Casimir bounds for spins 1/2 on a polyhedron of 12 triangles and 1 hexagon

All 10 sites have spin s = 1/2. H = Σ J Sᵢ·Sⱼ over 21 bonds:
J = 1 on the path 1–2–…–10, 1–6, 1–10, 2–8, 2–10, 3–8, 4–7, 4–8, 5–7, 6–10, 7–9, 7–10, 8–10
Bound E₀, the lowest of its 1024 energies, by splitting H into solvable pieces.

Bounds are rounded outwards (lower ones down, upper ones up). Gaps, the slack and its shares come from the printed numbers.

If H is a sum of pieces, E₀ is at least the sum of their lowest eigenvalues. S(A) sums the spins on the sites A, so S(A)² = Σ s(s+1) + 2Σ Sᵢ·Sⱼ. Two such spins of sizes a and b, coupled to c (written a ⊗ b → c), have S(A)·S(B) = [c(c+1) − a(a+1) − b(b+1)]/2. Images are under the 6 symmetries generated by (1 3)(4 6)(8 10) and (1 3 5)(2 4 6)(7 10 8).

Minimizing each bond, E₀ ≥ −21×(1/2)×(1/2 + 1) = −15.75. That would need S₇·S(4,5,6,8,9,10) = −6×0.75 = −4.5, below its minimum −2.

A star is a site with some of its neighbours. A linear program shares the couplings among stars:
  0.5 S₇·S(4,5,6,8,9,10) ≥ −0.5×(1/2)×(3 + 1) = −1; likewise S₈·S(2,3,4,7,9,10) and S₁₀·S(1,2,6,7,8,9)
  0.5 S₂·S(1,3,8,10) ≥ −0.5×(1/2)×(2 + 1) = −0.75; likewise S₄·S(3,5,7,8) and S₆·S(1,5,7,10)
  0.5 S₁·S(2,6,10) ≥ −0.5×(1/2)×(3/2 + 1) = −0.625; likewise S₃·S(2,4,8) and S₅·S(4,6,7)
  0.5 S₉·S(7,8,10) ≥ −0.5×(1/2)×(3/2 + 1) = −0.625
Pairs in several pieces get their full J: 2×0.5 = 1 on 1–2, 1–10, 2–8, 7–8, 7–9 (and pairs equivalent by symmetry). So E₀ ≥ −3×1 − 3×0.75 − 3×0.625 − 0.625 = −7.75. No weights do better: ⟨Sᵢ·Sⱼ⟩ = −5/12 on 1–2, 1–6, 1–10, 2–3, 3–4, 3–8, 4–5, 5–6, 5–7, 7–9, 8–9, 9–10; −1/3 on 2–8, 2–10, 4–7, 4–8, 6–7, 6–10; −0.25 on 7–8, 7–10, 8–10 obeys all such inequalities at this energy. But it makes S(7,8,9,10)² = 3 + 2×(−3×0.25 − 3×5/12) = −1, below its minimum 0.

Adding triangles and tetrahedra:
  0.5 S₂·S(1,3,8,10) ≥ −0.5×(1/2)×(2 + 1) = −0.75; likewise S₄·S(3,5,7,8) and S₆·S(1,5,7,10)
  0.5 S(7,8,9,10)² ≥ 0
  0.25 S(1,2,10)² ≥ 0.25×(1/2)×(3/2) = 0.1875; likewise S(1,6,10)², S(2,3,8)², S(3,4,8)², S(4,5,7)² and S(5,6,7)²
Pairs in several pieces get their full J: 2×0.5 = 1 on 1–2, 1–10, 2–8 (and pairs equivalent by symmetry). Subtract the squares' s(s+1) terms, 6.5×0.75 = 4.875. So E₀ ≥ −3×0.75 + 6×0.1875 − 4.875 = −6. Bicliques such as S(7,8)·S(4,9,10) gain nothing.

S(A)², S(B)² and S(A)·S(B) commute, so mixed pieces are solvable too, bonded or not:
  (14/167) S(1,3,7)·S(2,8,9,10) − (3/334) S(1,3,7)² + (35/334) S(2,8,9,10)² is least at 3/2 ⊗ 1 → 1/2: (14/167)×(−5/2) − (3/334)×(15/4) + (35/334)×2 = −45/1336 [3 images]
  (39/167) S₇·S(4,5,6,8,9,10) + (11/334) S(4,5,6,8,9,10)² is least at 1/2 ⊗ 1 → 1/2: (39/167)×(−1) + (11/334)×2 = −28/167 [3 images]
  −(61/167) S₉·S(1…6) + (18/167) S(1…6)² is least at 1/2 ⊗ 0 → 1/2: −(61/167)×0 + (18/167)×0 = 0
  (22/167) S(1,10)·S(2,6,9) + (26/167) S(1,10)² + (1/167) S(2,6,9)² is least at 1 ⊗ 3/2 → 1/2: (22/167)×(−5/2) + (26/167)×2 + (1/167)×(15/4) = 3/668 [3 images]
  −(36/167) S(1,10)·S(3,4,5) + (9/167) S(1,10)² + (12/167) S(3,4,5)² is least at 1 ⊗ 3/2 → 5/2: −(36/167)×(3/2) + (9/167)×2 + (12/167)×(15/4) = 9/167 [3 images]
  (60/167) S₂·S(1,3,8,10) + (15/334) S(1,3,8,10)² is least at 1/2 ⊗ 2 → 3/2: (60/167)×(−3/2) + (15/334)×6 = −45/167 [3 images]
  −(1/167) S₁·S₇ ≥ −(1/167)×(1/2)×(1/2) = −1/668; likewise S₁·S₈, S₃·S₇, S₃·S₁₀, S₅·S₈ and S₅·S₁₀
  −(49/167) S₂·S₄ ≥ −(49/167)×(1/2)×(1/2) = −49/668; likewise S₂·S₆ and S₄·S₆
Pairs in several pieces get their full J: 60/167 + 36/167 + 24/167 + 22/167 + 14/167 + 11/167 = 1 on 1–2; 36/167 + 24/167 + 15/167 − 3/167 − 2×36/167 = 0 on 1–3; 36/167 − 36/167 = 0 on 1–4; 15/167 + 14/167 + 11/167 − 1/167 − 3/167 − 36/167 = 0 on 1–7; 22/167 + 2×14/167 + 11/167 − 61/167 = 0 on 1–9; 52/167 + 39/167 + 18/167 + 2×15/167 + 2×14/167 = 1 on 1–10; 36/167 + 11/167 + 2/167 − 49/167 = 0 on 2–4; 14/167 + 2×11/167 − 36/167 = 0 on 2–7; 60/167 + 39/167 + 35/167 + 22/167 + 11/167 = 1 on 2–8; 35/167 + 2×11/167 + 2×2/167 − 61/167 = 0 on 2–9; 2×39/167 + 35/167 + 15/167 + 2×14/167 + 11/167 = 1 on 7–8; 39/167 + 2×35/167 + 22/167 + 14/167 + 2×11/167 = 1 on 7–9 (and pairs equivalent by symmetry). Subtract the squares' s(s+1) terms, (1641/334)×(3/4) = 4923/1336. So E₀ ≥ −3×45/1336 − 3×28/167 + 3×3/668 + 3×9/167 − 3×45/167 − 6×1/668 − 3×49/668 − 4923/1336 = −3441/668.

Any state's mean energy bounds E₀ from above. A collinear state with 2, 4, 6, 9 down frustrates 1–10, 3–8, 5–7, 7–8, 7–10, 8–10 and gives −15×0.25 + 6×0.25 = −2.25. In a coupled state Sᵢ acts as gᵢS(A) (projection theorem), with g = 1 at first. Joining A to B adds the energy K times the product S(A)·S(B), where K = Σ J gᵢgⱼ over the bonds between them:
  Align S(1,7) to 1: g = 1/2.
  Align S(2,4) to 1: g = 1/2.
  Align S(5,10) to 1: g = 1/2.
  S(1,7) with S(5,10), 1 ⊗ 1 → 1: product (2 − 2 − 2)/2 = −1, K = 3×1×(1/2)×(1/2) = 0.75, energy −0.75; g scales by 1/2 and 1/2.
  S(1,5,7,10) with S₆, 1 ⊗ 1/2 → 1/2: product (0.75 − 2 − 0.75)/2 = −1, K = 4×1×(1/4) = 1, energy −1; g scales by (2 − 1)/0.75 = 4/3 and −1/3.
  S(1,5,6,7,10) with S₈, 1/2 ⊗ 1/2 → 1: product (2 − 0.75 − 0.75)/2 = 0.25, K = 2×1×(1/3) = 2/3, energy 1/6; g scales by 1/2 and 1/2.
  S(2,4) with S₃, 1 ⊗ 1/2 → 1/2: product (0.75 − 2 − 0.75)/2 = −1, K = 2×1×(1/2) = 1, energy −1; g scales by (2 − 1)/0.75 = 4/3 and −1/3.
  S(1,5,6,7,8,10) with S(2,3,4), 1 ⊗ 1/2 → 1/2: product (0.75 − 2 − 0.75)/2 = −1, K = 4×1×(1/6)×(2/3) + 2×1×(1/2)×(2/3) + 1×(−1/3)×(1/2) = 17/18, energy −17/18; g scales by (2 − 1)/0.75 = 4/3 and −1/3.
  S(1…8,10) with S₉, 1/2 ⊗ 1/2 → 0: product (0 − 0.75 − 0.75)/2 = −0.75, K = 2×1×(2/9) + 1×(2/3) = 10/9, energy −5/6.
So E₀ ≤ −0.75 − 2×1 + 1/6 − 17/18 − 5/6 = −157/36, with S = 0.

method | certified E₀ | relative gap to −4.6729
21 bonds | ≥ −15.7500 | 237%
+ 220 stars | ≥ −7.7500 | 66%
+ 14 triangles and tetrahedra | ≥ −6.0000 | 28%
+ 21 bicliques | ≥ −6.0000 | 28%
25 pieces as above | ≥ −5.1512 | 10%
best mixed pieces found (0.2 s) | ≥ −5.0943 | 9.0%
SDP, ⟨O†O⟩ ≥ 0 for O linear in the spins (12 moments, <0.1 s) | ≥ −7.6344 | 63%
SDP, O quadratic (132 moments, 0.1 s) | ≥ −4.8332 | 3.4%
collinear | ≤ −2.2500 | 52%
coupled | ≤ −4.3611 | 6.7%
diagonalization (blocks ≤ 90, <0.1 s) | −4.6730 to −4.6729 | 0

Uncertified ⟨Sᵢ·Sⱼ⟩, averaged over images, in one of the degenerate ground states (coupled state in brackets): −0.400 (−0.287) on 1–2, −0.076 (−0.111) on 1–10, −0.133 (−0.231) on 2–8, −0.170 (−0.028) on 7–8, −0.246 (−0.278) on 7–9. The last split's slack, −4.6729 + 5.1512 = 0.4783, divides among its pieces by how far their means in that state (from unrounded correlations) exceed their minima:
piece | mean | minimum | share with images
(22/167) S(1,10)·S(2,6,9) + (26/167) S(1,10)² + (1/167) S(2,6,9)² | 0.037 | 3/668 | 20%
−(36/167) S(1,10)·S(3,4,5) + (9/167) S(1,10)² + (12/167) S(3,4,5)² | 0.083 | 9/167 | 18%
(60/167) S₂·S(1,3,8,10) + (15/334) S(1,3,8,10)² | −0.248 | −45/167 | 13%
−(61/167) S₉·S(1…6) + (18/167) S(1…6)² | 0.059 | 0 | 12%
−(49/167) S₂·S₄ | −0.0544 | −49/668 | 12%
(14/167) S(1,3,7)·S(2,8,9,10) − (3/334) S(1,3,7)² + (35/334) S(2,8,9,10)² | −0.015 | −45/1336 | 12%
(39/167) S₇·S(4,5,6,8,9,10) + (11/334) S(4,5,6,8,9,10)² | −0.150 | −28/167 | 11%
−(1/167) S₁·S₇ | −0.0006 | −1/668 | 1%
Rounding makes the shares total 99%.

Diagonalization finds S = 0 for the ground state. It puts other total spins, led by 1, above −4.2357, so at least 0.4372 higher.